One qubit and two modes with anisotropic and rotating-wave coupling

With Pauli matrices X, Y, Z and untruncated oscillators a and b, in units of a's quantum,
H = 1.5Z + a†a + b†b + [(0.8X − 0.4iY)a† + h.c.] + [(0.5X − 0.5iY)b† + h.c.].
Bound the ground energy E from below, by sums of squares and by constraints on the ground state's moments.

Bounds are rounded outwards (lower ones down, upper ones up). Gaps and percentages come from the printed numbers, unless stated otherwise.

H is real and commutes with Z(−1)^(a†a + b†b). A Ritz state with up to 8 quanta gives E ≤ −1.58169818, which is S ≈ 0.0817 below the uncoupled level at −1.500. Dropping the squares A†A with A = 0.8X − 0.4iY + a and A†A with A = 0.5X − 0.5iY + b leaves −1.3 + 0.36Z, so E ≥ −1.6600, a gap of 0.96 S.

Any other squares A†A may be dropped too, if what remains acts on the qubit alone. Letting A combine a, a†, b, b† and qubit operators of the same symmetry gives −1.5865, closing 94% of that gap. Further terms in A, the best pair first:
Za and Za†: −1.5835, 98% closed (in their place, the pair with Zb would reach about −1.5854).

Pruned and rounded, such a certificate is H = R + Σ Qᵢⱼvᵢ†vⱼ, with Q positive semidefinite and given by its lower triangle:
v = (X, iY, a, a†, b, b†),
Q = [0.951; −0.75, 0.605; 0.709, −0.485, 0.974; 0.091, −0.085, 0, 0.026; 0.539, −0.477, −0.005, 0.07, 0.993; −0.039, 0.023, −0.07, 0.005, 0, 0.007].
Expanding reproduces H's terms with oscillators, here up to adjoints:
Xa: 0.709 + 0.091 = 0.8
iYa: 0.485 − 0.085 = 0.4
Xb: 0.539 − 0.039 = 0.5
iYb: 0.477 + 0.023 = 0.5
a†a: 0.974 + 0.026 = 1
b†b: 0.993 + 0.007 = 1
ab: −0.07 + 0.07 = 0
b†a: −0.005 + 0.005 = 0
What remains is R = −1.589, so E ≥ −1.589. This short version closes 91% of the first gap.

Allowing every A that is linear in the oscillators is the same as minimizing ⟨H⟩ over moments of degree 2 with all ⟨A†A⟩ ≥ 0, and gives −1.5833. An eigenstate also has ⟨[H, O]⟩ = 0, which that optimum violates. Of the most violated cases, these four gain most, with shares from unrounded bounds:
[H, Xa] = −0.8 − 0.4Z − Xa + 3iYa + 0.8(Za² − Za†a) + Zab − Zb†a has the mean 0.0038. Imposed alone, it closes under 1% of what is left.
[H, iYa] = −0.4 − 0.8Z + 3Xa − iYa − 1.6(Za² + Za†a) − Zab − Zb†a has the mean 0.0037. Imposed alone, it closes under 1% of what is left.
[H, Xb] = −0.5 − 0.5Z − Xb + 3iYb + 0.8(Zab − Za†b) + Zb² − Zb†b has the mean 0.0016. Imposed alone, it closes under 1% of what is left.
[H, iYb] = −0.5 − 0.5Z + 3Xb − iYb − 1.6(Zab + Za†b) − Zb² − Zb†b has the mean 0.0017. Imposed alone, it closes under 1% of what is left.
A ground state has ⟨O†[H, O]⟩ ≥ 0 as well, since O cannot lower its energy. The cases that limit the fourth moments are
O = a²: ⟨1.6Xa†²a − 0.8iYa†²a + 2a†²a²⟩ ≤ 0.
O = ab: ⟨0.5Xa†b†a − 0.5iYa†b†a + 0.8Xa†b†b − 0.4iYa†b†b + 2a†b†ab⟩ ≤ 0.
O = b²: ⟨Xb†²b − iYb†²b + 2b†²b²⟩ ≤ 0.

In the table O runs over the products whose commutator fits the degree, and ⟨Oᵢ†[H, Oⱼ]⟩ is a positive matrix.
constraints | moments | lower bound | gap/S | time
degree 2: squares | 17 | −1.5833 | 0.020 | 10 ms
and [H, O] | 17 | −1.58211 | 0.0050 | 20 ms
and O†[H, O] | 17 | −1.58211 | 0.0050 | 30 ms
degree 4: squares alone | 75 | −1.5833 | 0.020 | 40 ms
and O†[H, O] for O = a², ab, b² | 75 | −1.581721 | 2.8e-4 | 40 ms
and [H, O] | 75 | −1.5817058 | 9.3e-5 | 50 ms
and O†[H, O] | 75 | −1.58169820 | 2.4e-7 | 0.1 s
Squares of degree 4 alone gain nothing, as their quartic terms cannot cancel. The solver's residuals are bounded with the ground state's ‖aᵏψ‖ ≤ 1.2ᵏ and ‖bᵏψ‖ ≤ 1, which follow from taking those powers for O. Maximizing ⟨H⟩ under the last row's constraints gives E ≤ −1.5816927 with no trial state.

With ⟨H⟩ held below the Ritz bound, the sixth row encloses these moments of the equal mixture of ground states:
moment | first row's optimum (uncertified) | proved
⟨Z⟩ | −0.914 | [−0.9165, −0.9163]
⟨Xa⟩ | −0.263 | [−0.2535, −0.2532]
⟨iYa⟩ | 0.149 | [0.1441, 0.1442]
⟨Xb⟩ | −0.084 | [−0.0802, −0.0800]
⟨iYb⟩ | 0.026 | [0.0237, 0.0238]
⟨a²⟩ | 0.270 | [0.2602, 0.2605]
⟨a†a⟩ | 0.125 | [0.1170, 0.1173]
⟨b†b⟩ | 0.024 | [0.0222, 0.0223]